Certified correlations of the spin-½ XYZ J₁–J₂ chain with a field along x

Each site n ∈ ℤ has a spin Sₙ of length ½ (ħ = 1), and

H = Σₙ [SˣₙSˣₙ₊₁ + 0.5 (SʸₙSʸₙ₊₁ + SʸₙSʸₙ₊₂) + 0.4 (SᶻₙSᶻₙ₊₁ + SᶻₙSᶻₙ₊₂) + SˣₙSˣₙ₊₂ − 1.5 Sˣₙ].

Bound the mean of O = SᶻₙSᶻₙ₊₁, averaged over n, in every ground state, and then other correlations.

Bounds are rounded outwards (lower ones down, upper ones up). Widths come from the printed bounds.

The spectrum of O runs from −0.25 to 0.25. A matrix-product state of bond dimension χ = 48 has energy at most U = −0.467 per site. A ground state of H is a trial state for H + tΣₙO, so if that operator's energy is at least L(t), then t⟨O⟩ ≥ L(t) − U.

For t = 2, that operator is the sum of the translates of

K = 0.5 Sˣ₁Sˣ₂ + 0.5 Sˣ₂Sˣ₃ + 0.25 Sʸ₁Sʸ₂ + 0.25 Sʸ₂Sʸ₃ + 1.2 Sᶻ₁Sᶻ₂ + 1.2 Sᶻ₂Sᶻ₃ + Sˣ₁Sˣ₃ + 0.5 Sʸ₁Sʸ₃ + 0.4 Sᶻ₁Sᶻ₃ − 0.435 Sˣ₁ − 0.63 Sˣ₂ − 0.435 Sˣ₃.

The lowest of the 8 levels of K is −0.7925. So ⟨O⟩ ≥ (−0.793 + 0.467)/2 ≥ −0.163.

For t = −2, take

K = 0.5 Sˣ₁Sˣ₂ + 0.5 Sˣ₂Sˣ₃ + 0.25 Sʸ₁Sʸ₂ + 0.25 Sʸ₂Sʸ₃ − 0.8 Sᶻ₁Sᶻ₂ − 0.8 Sᶻ₂Sᶻ₃ + Sˣ₁Sˣ₃ + 0.5 Sʸ₁Sʸ₃ + 0.4 Sᶻ₁Sᶻ₃ − 0.62 Sˣ₁ − 0.26 Sˣ₂ − 0.62 Sˣ₃.

The lowest of the 8 levels of K is −0.605. So ⟨O⟩ ≤ (−0.605 + 0.467)/(−2) ≤ 0.069.

Averaged over translations, any state's density matrix on S₁…S₆ has equal marginals on its first and last five spins. Minimizing the energy over all such matrices, at round values of t picked with hindsight from the optimization below, gives:

t | L(t) | ⟨O⟩
−5 | −1.144 | ≤ 0.136
−2 | −0.523 | ≤ 0.028
−1 | −0.487 | ≤ 0.020
0.2 | −0.4920 | ≥ −0.125
0.5 | −0.514 | ≥ −0.094
1 | −0.562 | ≥ −0.095

With t optimized for each side, and shown rounded, the interval closes as follows. Each row rests on separate certificates, which are not printed. Widths are fractions of the operator's spectral range.

cluster | L(0) | best t (lower, upper) | ⟨O⟩ | width | time
S₁S₂S₃ | −0.586 | 1.77, −1.97 | −0.162 to 0.068 | 46% | 0.03 s
S₁…S₄ | −0.515 | 1.037, −1.49 | −0.103 to 0.030 | 27% | 0.05 s
S₁…S₅ | −0.488 | 0.69, −1.42 | −0.094 to 0.014 | 22% | 0.08 s
S₁…S₆ | −0.487 | 0.68, −1.4 | −0.092 to 0.014 | 21% | 0.3 s

Without any U, S₁…S₆ allows −0.25 to 0.25; with U = −0.416 (χ = 1), −0.140 to 0.048; with U = −0.454 (χ = 2), −0.108 to 0.022.

The same method bounds other means. The last two columns, from the density matrix that gives L(0) and from the trial state, are uncertified.

operator | spectral range | proved on S₁…S₆ | width | at L(0) | trial state
SˣₙSˣₙ₊₁ | 0.5 | −0.083 to 0.016 | 20% | −0.033 | −0.059
SʸₙSʸₙ₊₁ | 0.5 | −0.093 to 0.013 | 21% | 0.000 | −0.037
SᶻₙSᶻₙ₊₁ | 0.5 | −0.092 to 0.014 | 21% | 0.000 | −0.036
SˣₙSˣₙ₊₂ | 0.5 | −0.115 to −0.011 | 21% | −0.083 | −0.072
SʸₙSʸₙ₊₂ | 0.5 | −0.187 to 0.005 | 38% | −0.136 | −0.061
SᶻₙSᶻₙ₊₂ | 0.5 | −0.181 to 0.008 | 38% | −0.131 | −0.058
Sˣₙ | 1 | 0.132 to 0.239 | 11% | 0.167 | 0.167
SˣₙSˣₙ₊₃ | 0.5 | 0.053 to 0.233 | 36% | 0.149 | 0.177
SᶻₙSᶻₙ₊₃ | 0.5 | −0.062 to 0.093 | 31% | 0.000 | 0.014

The signs of ⟨SˣₙSˣₙ₊₁⟩, ⟨SʸₙSʸₙ₊₁⟩, ⟨SᶻₙSᶻₙ₊₁⟩, ⟨SʸₙSʸₙ₊₂⟩, ⟨SᶻₙSᶻₙ₊₂⟩ and ⟨SᶻₙSᶻₙ₊₃⟩ stay open.